A sum of squares for two coupled anharmonic coordinates

(a) A particle in two dimensions has H = −∇² + V with V = x²y² + 2y⁴ + x²/2 (ħ²/2m = 1). E₀ is its lowest energy. Enclose E₀ between a sum of squares and a Gaussian.
(b) As in (a), with V = x²y² + 2y⁴ + x².
(c) As in (a), with V = x²y² + 2y⁴ + 9x².

Bounds are rounded outwards (lower ones down, upper ones up). Gaps and percentages come from the rounded numbers as printed.

(a) For any real vector field W, H = ΣAᵢ†Aᵢ + U with Aᵢ = ∂ᵢ + Wᵢ and U = V + div W − |W|². So E₀ ≥ min U.

W = (2x/3, 2y/3) has div W = 4/3 and |W|² = 4x²/9 + 4y²/9, so
  U = x²y² + 2y⁴ + x²/18 − 4y²/9 + 4/3
    = 2(y² − 1/9)² + x²y² + x²/18 + 106/81
and E₀ ≥ 106/81 > 1.30.

W = (2x/3, 4y/3) has div W = 2 and |W|² = 4x²/9 + 16y²/9, so
  U = x²y² + 2y⁴ + x²/18 − 16y²/9 + 2
    = 2(y² − 4/9)² + x²y² + x²/18 + 130/81
and E₀ ≥ 130/81 > 1.60.

Upper bound. Let ψ² be Gaussian with variances (α, β) and mean 0, so that its kinetic energy is 1/(4α) + 1/(4β). Here ⟨V⟩ = αβ + 6β² + α/2. With α = 1/2 and β = 1/4, E₀ ≤ (1/2 + 1) + (1/8 + 3/8 + 1/4) = 9/4 = 2.25.

So 1.60 ≤ E₀ ≤ 2.25, a gap of 29% of the zero-point energy. Numerically (uncertified) E₀ ≈ 2.212. On the same scale the lower bounds 1.30 and 1.60 miss it by 41% and 28%, and the upper by 1.7%.

(b) W = (x, y) has div W = 2 and |W|² = x² + y², so
  U = x²y² + 2y⁴ − y² + 2
    = 2(y² − 1/4)² + x²y² + 15/8
and E₀ ≥ 15/8 > 1.87.

Upper bound. Here ⟨V⟩ = αβ + 6β² + α. With α = 1/2 and β = 1/4, E₀ ≤ (1/2 + 1) + (1/8 + 3/8 + 1/2) = 5/2 = 2.5.

So 1.87 ≤ E₀ ≤ 2.50, a gap of 26% of the zero-point energy. Numerically (uncertified) E₀ ≈ 2.464. On the same scale the lower bound misses it by 24%, and the upper by 1.5%.

(c) W = (3x/2, 3y/2) has div W = 3 and |W|² = 9x²/4 + 9y²/4, so
  U = x²y² + 2y⁴ + 27x²/4 − 9y²/4 + 3
    = 2(y² − 9/16)² + x²y² + 27x²/4 + 303/128
and E₀ ≥ 303/128 > 2.36.

W = (3x, 4y/3) has div W = 13/3 and |W|² = 9x² + 16y²/9, so
  U = x²y² + 2y⁴ − 16y²/9 + 13/3
    = 2(y² − 4/9)² + x²y² + 319/81
and E₀ ≥ 319/81 > 3.93.

Upper bound. Here ⟨V⟩ = αβ + 6β² + 9α. With α = 1/6 and β = 1/4, E₀ ≤ (3/2 + 1) + (1/24 + 3/8 + 3/2) = 53/12 < 4.42.

So 3.93 ≤ E₀ ≤ 4.42, a gap of 11% of the zero-point energy. Numerically (uncertified) E₀ ≈ 4.383. On the same scale the lower bounds 2.36 and 3.93 miss it by 46% and 10%, and the upper by 0.84%.